Cutting two tetrahedra that share a corner into fragments: lower bounds in the attractive Hubbard model

The seven sites have one orbital each, and the 12 bonds are 1–2–3–4, 5–6–7, 1–3, 1–4, 1–5, 1–6, 1–7, 2–4 and 5–7. The Hamiltonian is H = −t Σ hᵢⱼ + Σ εᵢnᵢ + U Σ nᵢ↑nᵢ↓, where hᵢⱼ = Σσ (c†ᵢσ cⱼσ + h.c.) hops along a bond. Here t = −1 and U = −2, so energies are in units of |t|. The site energy εᵢ is −2 on sites 2, 3, 4, 5, 6 and 7, and 0 elsewhere.

We bound E₀, the lowest energy of this finite lattice model with nine electrons, using interacting pieces of at most four sites.

Bounds are rounded outwards (lower ones down, upper ones up, after a tiny safety margin that can shift even round values). Gaps and percentages come from the printed numbers.

From above, the best determinant found gives −32.538 and a Lanczos vector of spin 1/2 over 735 determinants gives E₀ ≤ −32.758, with a hopping energy of −8.92. For a lower bound, put xᵢ = nᵢ − 1 and qᵢ = xᵢ²/2. Since Σxᵢ = 2, the on-site terms equal −2Σqᵢ − 2x₂ − 2x₃ − 2x₄ − 2x₅ − 2x₆ − 2x₇ − 14, and any multiple μ(Σxᵢ − 2) can be subtracted. If H is cut into pieces, E₀ is at least the sum of their lowest eigenvalues, each taken over all electron numbers N and spins S (Anderson's bound).

Start with the bonds. Each term is shared equally among those of the 12 pieces that contain it. Here μ = 0.6, which leaves a constant of −12.8. Like pieces share a row.

piece | how many | N, S | energy ≥
h₁₂ − (1/3)q₁ − (2/3)q₂ − 0.1x₁ − (13/15)x₂ | 6 | 2, 0 | −2.442
h₂₃ − (2/3)(q₂ + q₃) − (13/15)(x₂ + x₃) | 6 | 4, 0 | −2.401

So E₀ ≥ −12.8 − 6×2.442 − 6×2.401 = −41.858. The pieces' ground states disagree: ⟨q₂⟩ is 0.316 in {1, 2} but 0.500 in {2, 4} (the symmetry-averaged trial state has 0.333). Moving a little of a term to the piece where it contributes the higher energy raises the sum.

The next table tunes the shares, then adds a free-electron piece that spans the whole graph (its minimum is −Σ|one-electron levels|), and then lets overlapping pieces trade terms Sᵢ·Sⱼ, xᵢxⱼ and longer hops that cancel in the sum. Each entry has its own tuned μ.

pieces | how many | sites in each | equal | tuned | free piece | trades | gap/hopping energy | seconds
bonds | 12 | 2 | −41.706 | −41.407 | −34.435 | −34.435 | 19% | 0.3
connected triples | 17 | 3 | −38.711 | −37.169 | −34.088 | −34.075 | 15% | 0.8
triangles | 8 | 3 | −37.194 | −37.169 | −34.088 | −34.075 | 15% | 0.5
connected sets of four | 20 | 4 | −36.827 | −33.207 | −33.207 | −33.207 | 5.0% | 1.0
fused triangles (joined in pairs where they share a bond) | 2 | 4 | −33.207 | −33.207 | −33.207 | −33.207 | 5.0% | 0.3

For the connected sets of four, the three steps remove 89%, 0% and 0% of the equal shares' gap.

Here is a whole certificate on the fused triangles, with the shares from the column “tuned” rounded. Here μ = −2.4, which leaves a constant of −18.8. Copies are images under the symmetries of H. A piece's slack is its mean in the symmetry-averaged trial state less its bound.

piece | copies | N, S | energy ≥ | slack
h₁₂ + h₁₃ + h₁₄ + h₂₃ + h₂₄ + h₃₄ − q₁ − 2(q₂ + q₃ + q₄) + 1.2x₁ + 0.4(x₂ + x₃ + x₄) | 2 | 4, 0 | −7.205 | 0.226

So E₀ ≥ −18.8 − 2×7.205 = −33.210. The best entry in the table of all the cuts gives −33.207 ≤ E₀ ≤ −32.758.